Three quarks of masses 1, 1 and 8 with a Coulomb strength of 0.4

In the 3D continuum (ħ = 1), with no exchange symmetry imposed, H = p₁²/2 + p₂²/2 + p₃²/16 + Σ (rᵢⱼ − 0.4/rᵢⱼ). Bound the lowest energy E at zero total momentum.

Final and intermediate bounds are rounded outwards (lower ones down, upper ones up), with their coefficients rounded in the safe direction. Gaps come from the printed numbers.

1. Sharing the kinetic energy. Each of these momenta is conjugate to its pair's separation, and is squared using p₁ + p₂ + p₃ = 0:
k₁₂ = p₁/2 − p₂/2, k₁₂² = p₁²/2 + p₂²/2 − p₃²/4
k₁₃ = 0.7p₁ − 0.3p₃, k₁₃² = 0.7p₁² − 0.21p₂² + 0.3p₃²
k₂₃ = 0.7p₂ − 0.3p₃, k₂₃² = −0.21p₁² + 0.7p₂² + 0.3p₃²
The kinetic energy is at least 0.638k₁₂² + 0.369k₁₃² + 0.369k₂₃², term by term:
p₁²: (1/2)·0.638 + 0.7·0.369 − 0.21·0.369 ≤ 1/2
p₂²: (1/2)·0.638 − 0.21·0.369 + 0.7·0.369 ≤ 1/2
p₃²: −(1/4)·0.638 + 0.3·0.369 + 0.3·0.369 ≤ 1/16

2. The pairs. H is at least the sum of three pair Hamiltonians, each its ak² plus its potential. If φu > 0 and Q = r(h − ε)(φu)/φ ≥ 0, then h ≥ ε, by Barta's inequality. The polynomial u is the series solution of Q = 0, cut off and rounded down.
As 0.638 ≥ 1/1.57, pair 12 is at least h/1.57, with h = −∇² − 0.628/r + 1.57r.
ε = 2.44, φ = exp(−2.4r): Q = −ru″ − (2 − 4.8r)u′ + (4.172 − 8.2r + 1.57r²)u.
Then u = 1 + 2.086r + 1.752r² + 0.7161r³ gives Q ≥ 0.003592r + 0.000144r² + 2.2080r³ − 3.1214r⁴ + 1.1242r⁵ ≥ 0, as 3.1214² ≤ 4·2.2080·1.1242.
As 0.369 ≥ 1/2.72, pairs 13 and 23 are each at least h/2.72, with h = −∇² − 1.088/r + 2.72r.
ε = 3.07, φ = exp(−2.9r): Q = −ru″ − (2 − 5.8r)u′ + (4.712 − 11.48r + 2.72r²)u.
Then u = 1 + 2.35r + 2.20r² + 0.969r³ gives Q ≥ 0.012 + 0.0232r + 0.0004r² + 2.562r³ − 5.141r⁴ + 2.635r⁵ ≥ 0, as 5.141² ≤ 4·2.562·2.635.
So E ≥ 2.44/1.57 + 3.07/2.72 + 3.07/2.72 ≥ 3.811.

3. A Gaussian. Take ψ = exp(−(r₁₂² + 3r₁₃² + 3r₂₃²)/2), and read its coefficients as conductances, with Laplacian
L = [4, −1, −3; −1, 4, −3; −3, −3, 6].
With node 3 grounded, its inverse is [4, 1; 1, 4]/15.
The resistances Rᵢⱼ are 6 (12), 4 (13) and 4 (23), over 15. Each component of rᵢⱼ has the variance Rᵢⱼ/2, so ⟨r⟩ = 2√(R/π) and ⟨1/r⟩ = 2/√(πR), while ⟨pᵢ²⟩ = 3Lᵢᵢ/2. The kinetic energy is (3/4)(4 + 4 + 6/8) = 105/16, Σ⟨1/r⟩ = 2√(15/π)·(1/√6 + 1/√4 + 1/√4) ≥ 6.1543, and Σ⟨r⟩ = 2(√6 + √4 + √4)/√(15π) ≤ 1.8791.

4. The upper bound. Stretching that state by t gives ⟨H⟩ ≤ 105/(16t²) + 1.8791t − 2.4617/t. At t = 1.7, E ≤ 4.018.

Result: 3.811 ≤ E ≤ 4.018. The gap is 9.1% of the trial state's kinetic energy, (105/16)/1.7² ≈ 2.27. Exact pair levels, which guided each ε, would give 3.927, and a basis of Gaussians gives 3.961 (both uncertified).

Second case. With no exchange symmetry imposed, H = p₁²/2 + p₂²/2 + p₃²/16 + Σ (rᵢⱼ − 1/rᵢⱼ).

1. Sharing the kinetic energy.
k₁₂ = p₁/2 − p₂/2, k₁₂² = p₁²/2 + p₂²/2 − p₃²/4
k₁₃ = 3p₁/4 − p₃/4, k₁₃² = 3p₁²/4 − 3p₂²/16 + p₃²/4
k₂₃ = 3p₂/4 − p₃/4, k₂₃² = −3p₁²/16 + 3p₂²/4 + p₃²/4
The kinetic energy is at least 0.55k₁₂² + 0.4k₁₃² + 0.4k₂₃², term by term:
p₁²: (1/2)·0.55 + (3/4)·0.4 − (3/16)·0.4 = 1/2
p₂²: (1/2)·0.55 − (3/16)·0.4 + (3/4)·0.4 = 1/2
p₃²: −(1/4)·0.55 + (1/4)·0.4 + (1/4)·0.4 = 1/16

2. The pairs.
As 0.55 ≥ 1/1.82, pair 12 is at least h/1.82, with h = −∇² − 1.82/r + 1.82r.
ε = 1.16, φ = exp(−2.4r): Q = −ru″ − (2 − 4.8r)u′ + (2.98 − 6.92r + 1.82r²)u.
Then u = 1 + 1.49r + 0.778r² gives Q ≥ 0.0042r + 1.296r² − 2.672r³ + 1.415r⁴ ≥ 0, as 2.672² ≤ 4·1.296·1.415.
As 0.4 ≥ 1/2.5, pairs 13 and 23 are each at least h/2.5, with h = −∇² − 2.5/r + 2.5r.
ε = 0.65, φ = exp(−2.8r): Q = −ru″ − (2 − 5.6r)u′ + (3.1 − 8.49r + 2.5r²)u.
Then u = 1 + 1.55r + 0.832r² gives Q ≥ 0.003r + 1.238r² − 3.189r³ + 2.08r⁴ ≥ 0, as 3.189² ≤ 4·1.238·2.08.
So E ≥ 1.16/1.82 + 0.65/2.5 + 0.65/2.5 = 2633/2275 ≥ 1.157.

3. A Gaussian. As in the last case.

4. The upper bound. Stretching that state by t gives ⟨H⟩ ≤ 105/(16t²) + 1.8791t − 6.1543/t. At t = 1.36, E ≤ 1.579.

Result: 1.157 ≤ E ≤ 1.579. The gap is 11.9% of the trial state's kinetic energy, (105/16)/1.36² ≈ 3.55. Exact pair levels would give 1.290, and a basis of Gaussians gives 1.375 (both uncertified).